Is there a gap in a qubit chain with the moves 001 ↔ 100 and 101 ↔ 110?

Each site of an infinite chain has the states |0⟩, |1⟩, and H = Σhᵢ, where hᵢ acts on 3 consecutive sites as 2P₁ + 2P₂ + (1/2)P₃, with orthogonal projectors on
P₁: 3|001⟩ − |100⟩
P₂: |101⟩ − 3|110⟩
P₃: the span of |010⟩, |011⟩
Bound Δ, the infimum of the positive spectrum over all finite defects and domain walls between zero-energy states.

All bounds are rounded outwards (lower ones down, upper ones up). The percentage width comes from the printed bounds, as does the percentage after “at least”, which is rounded down.

The moves conserve the count N(1). Up to period 3, the repeating patterns on which no term acts are 0 and 1.

Upper bounds. H maps a finite defect in such patterns only to other shapes and positions of it, and any positive level among these is at least Δ (z is the Bloch phase per step, tried at ±1). A search of hundreds of defects for low levels gave this example:
- …000 1 000… only hops, in steps of 2. On it 10H = 25 − 6z − 6z⁻¹. At z = 1 this is 13/10.

On 4 sites, h₁+h₂ splits the strings on which it acts into connected classes:
0001 0100: [[18,−6], [−6,7]]/10, characteristic polynomial 10x² − 25x + 9, eigenvalues (25 − √265)/20, (25 + √265)/20
0010 1000: [[23,−6], [−6,2]]/10, characteristic polynomial 10x² − 25x + 1, eigenvalues (25 − 3√65)/20, (25 + 3√65)/20
0011 1001 1010 1100: [[23,−6,0,0], [−6,20,0,−6], [0,0,7,−6], [0,−6,−6,20]]/10, characteristic polynomial 100x⁴ − 700x³ + 1653x² − 1484x + 383, eigenvalues 0.426, 1.33, 2.26, 2.97
0101 0110: [[7,−6], [−6,23]]/10, eigenvalues 1/2, 5/2
0111: 1/2
1011 1101 1110: [[7,−6,0], [−6,20,−6], [0,−6,18]]/10, characteristic polynomial 50x³ − 225x² + 277x − 81, eigenvalues 0.426, 1.45, 2.62

On 5 sites, h₁+h₂+h₃ has these lowest classes:
00001 00100 10000: [[18,−6,0], [−6,25,−6], [0,−6,2]]/10, characteristic polynomial 50x³ − 225x² + 232x − 9, eigenvalues 0.0404, 1.51, 2.95
00010 01000: [[23,−6], [−6,7]]/10, eigenvalues 1/2, 5/2
00011 01001 01010 01100: [[23,−6,0,0], [−6,25,0,−6], [0,0,12,−6], [0,−6,−6,25]]/10, characteristic polynomial 1000x⁴ − 8500x³ + 25430x² − 31355x + 13236, eigenvalues 0.924, 1.68, 2.53, 3.36
00101 00110 10001 10010 10100 11000: [[25,−6,−6,0,0,0], [−6,41,0,−6,0,0], [−6,0,20,0,−6,0], [0,−6,0,25,0,−6], [0,0,−6,0,9,−6], [0,0,0,−6,−6,20]]/10, characteristic polynomial (5x − 8)(10x − 29)(1000x⁴ − 9500x³ + 29390x² − 32965x + 8964), eigenvalues 0.393, 8/5, 1.81, 2.80, …
00111 10011 10101 10110 11001 11010 11100: [[23,−6,0,0,0,0,0], [−6,25,0,0,−6,0,0], [0,0,9,−6,−6,0,0], [0,0,−6,25,0,−6,0], [0,−6,−6,0,38,0,−6], [0,0,0,−6,0,25,−6], [0,0,0,0,−6,−6,20]]/10, eigenvalues 0.549, 1.47, 1.73, 2.26, …
01111: 1/2
10111 11011 11101 11110: [[7,−6,0,0], [−6,25,−6,0], [0,−6,20,−6], [0,0,−6,18]]/10, characteristic polynomial 100x⁴ − 700x³ + 1643x² − 1475x + 405, eigenvalues 0.490, 1.21, 2.21, 3.09

A short certificate, checked exactly, is M = 0.3{h₁,h₂} + 0.7{h₂,h₃} + {h₁,h₃} + ΣᵢΣ_P aᵢ(P) g(P) Pᵢ ≥ 0, where h = Σg(P) P:
projector | g | a₁, a₂, a₃ | g − Σa
P₁ | 2 | 0.6, −0.2, 0.71 | 0.89
P₂ | 2 | 0.15, 0.6, 0.36 | 0.89
P₃ | 1/2 | 0.1, 0.22, −0.71 | 0.89
The anticommutators have total weight 1 at each distance up to 2, as in H², and farther terms commute and have products ≥ 0. So the translates of M add up to at most H² − 0.89H, and Δ ≥ 0.89.

Lower bounds. Let εₘ be the least nonzero level of m consecutive terms with open ends. Terms more than 2 apart commute, so their products are ≥ 0, and ‖h‖ ≤ 2. Squaring the block and adding its translates, as Knabe did, then gives Δ ≥ (mεₘ − 2² × 2)/(m − 2), which no length below makes positive. More flexibly, a semidefinite program makes Σᵢⱼhᵢhⱼ/(m − |i − j|) − γΣhᵢ/m + Y⊗1 − 1⊗Y ≥ 0 on the block, where Y acts on the excited states of m − 1 terms, within each class of strings that they connect. Over all translates Y cancels and only distant products are missing, so H² ≥ γH and Δ ≥ γ.
m | largest matrix | εₘ ≥ | in the class of | unknowns in Y | γ | seconds
3 | 7 | 0.0403 | 00001 | 26 | 1.227 | 0.03
4 | 13 | 0.0432 | 000010 | 85 | 1.29999 | 0.05
5 | 24 | 0.0432 | 0000001 | – | not run | <0.01
6 | 46 | 0.0434 | 00000010 | – | not run | 0.09
7 | 86 | 0.0434 | 000000001 | – | not run | 0.02
8 | 166 | 0.0434 | 0000000010 | – | not run | 0.06
9 | 314 | 0.0434 | 00000000001 | – | not run | 0.2

What mattered at m = 4. Each version of that inequality is limited by a worst block state (uncertified), whose products at distance 0, 1, … add up to about the best γ, in units of its energy. With Y = 0 it has 29, 64, 4, 3% of its energy on successive terms, whereas Y forces equal shares.
version | % of its energy in the leading parts of h | products by distance | γ
Y = 0 | P₃: 67, P₁: 33 | 1.000, −1.046, −0.258, ≈0 | none
no products beyond distance 2 | P₂: 76, P₃: 23, P₁: 1 | 1.656, −0.741, 0.332 | 1.247
full | P₃: 39, P₁: 34, P₂: 27 | 1.423, −0.119, −0.004, ≈0 | 1.29999

So 1.29999 ≤ Δ ≤ 13/10, a width of under 0.001% of the upper bound. The level ε₉ ≤ 0.0435, with 20, 73, 2, 5, <1, <1, ≈0, ≈0, ≈0% of its energy on successive terms, lies at least 96% below Δ: the ends put it inside the bulk gap.